12 repelling beads joined by 21 springs

Classical beads a to l move in a plane. Each of the springs ab, ai, aj, bc, bj, bl, cd, cl, de, dl, ef, ek, el, fg, fk, gh, gk, hi, hj, hk, ij has the energy r²/2, and each of the 66 pairs of beads adds 1/r³, r being their distance. Springs can cross. Enclose the lowest energy E₀.

Bounds are rounded outwards (lower ones down, upper ones up), the best c down, and energies in other dimensions up. Unless stated otherwise, gaps come from the printed bounds.

For any w > 0, 1/r³ ≥ m(w) − wr²/2 with m = (5/2)(w/3)^(3/5), and equality at w = 3/r⁵. Giving each pair a weight w leaves Σ m(w) plus a quadratic form in the positions, with the matrix Ω = L − L(w), where L is the springs' graph Laplacian and L(w) that of the weights. So Ω ⪰ 0 proves E₀ ≥ Σ m(w).

Equal weights. The degrees are 3, 4, 3, 3, 4, 3, 3, 4, 3, 4, 4, 4, and det(λ − L) = λ(λ − 3)²(λ − 4)²(λ − 6)(λ³ − 11λ² + 34λ − 21)². Its lowest nonzero root, 0.8181, must cover the eigenvalue 12w of L(w), so w = 0.06817 (rounded down) and E₀ ≥ 17.03.

Paths. There are 21, 21, 21, 3 pairs at graph distances D = 1, 2, 3, 4. Try w = c/D⁵. By Cauchy–Schwarz a pair's r² is at most D times the sum of r² along a shortest path, so it loads each spring there by c/D⁴, shared equally among such paths. The loads, divided by c, are
bj bl ek el hj hk: 1 + (7/2)/16 + (11/2)/81 + (3/5)/256 = 1.289
ab bc de ef gh hi: 1 + (5/2)/16 + 3/81 + (3/5)/256 = 1.1956
ai cd fg: 1 + 1/16 + 2/81 + (4/5)/256 = 1.0903
aj cl dl fk gk ij: 1 + (1/2)/16 + 1/81 + (2/5)/256 = 1.0452
Loads up to 1 keep Ω ⪰ 0, so c ≈ 0.7758. The unrounded c gives m ≈ 1.1105, 0.1388, 0.0411, 0.0174 and E₀ ≥ 27.15. Testing Ω directly allows c = 0.8445, for 28.56.

Free weights. E is convex in the Gram matrix of the beads, so its minimum in 11 dimensions is easy to find, and its unrounded distances give the best w, here rounded down.
pairs | D | r | w | m | r in 2D
ab bc de ef gh hi | 1 | 1.338 | 0.698 | 1.0423 | 1.39
ai cd fg | 1 | 1.317 | 0.757 | 1.0943 | 1.38
aj cl dl fk gk ij | 1 | 1.225 | 1.08 | 1.3543 | 1.18
bj bl ek el hj hk | 1 | 1.343 | 0.685 | 1.0306 | 1.31
ac df gi | 2 | 2.624 | 0.0241 | 0.1383 | 2.78
ah bd bi ce eg fh | 2 | 2.212 | 0.0566 | 0.2309 | 2.34
al cj dk fl gj ik | 2 | 2.494 | 0.0311 | 0.1612 | 2.53
be bh eh | 2 | 2.354 | 0.0415 | 0.1916 | 2.55
jk jl kl | 2 | 2.199 | 0.0582 | 0.2348 | 1.80
ad ag cf ci dg fi | 3 | 3.448 | 0.00615 | 0.0610 | 3.67
ae bf bg ch dh ei | 3 | 3.278 | 0.00792 | 0.0709 | 3.54
ak ck dj fj gl il | 3 | 3.000 | 0.0123 | 0.0924 | 2.98
bk ej hl | 3 | 2.602 | 0.0251 | 0.1417 | 2.52
af cg di | 4 | 3.892 | 0.00335 | 0.0423 | 4.16
Ω has the diagonal 0.317, 0.997, 0.317, 0.317, 0.997, 0.317, 0.317, 0.997, 0.317, 0.242, 0.242, 0.242, and exact elimination finds only the positive pivots 0.317, 0.709, 0.206, 0.08, 0.315, 0.163, 0.07, 0.160, 0.01, 0.003, 0.002. So E₀ ≥ 29.79. Weights of 14 digits (0.02 s) give 29.82, and with the best of 150 descents in 2D,
29.82 ≤ E₀ ≤ 30.08.

Relative to the upper bound, the gap is 43% with equal weights, 9.7% with paths, 5.1% with the best c and 0.86% with free weights. The relaxed optimum spans 4 dimensions (numerically), with Σx² = 16.4, 16.4, 0.646, 0.646 along its principal axes. The trial has Σx² = 18.3, 18.3. Of the gap, from unrounded values, 7.3% is the quadratic form Ω, and the tangents lose 92.7%, led by the rows of jk (36.7%), aj (13.1%) and ab (12.6%). The best energies found in 1D (70.40) and in 3D (29.84) obey the same bound.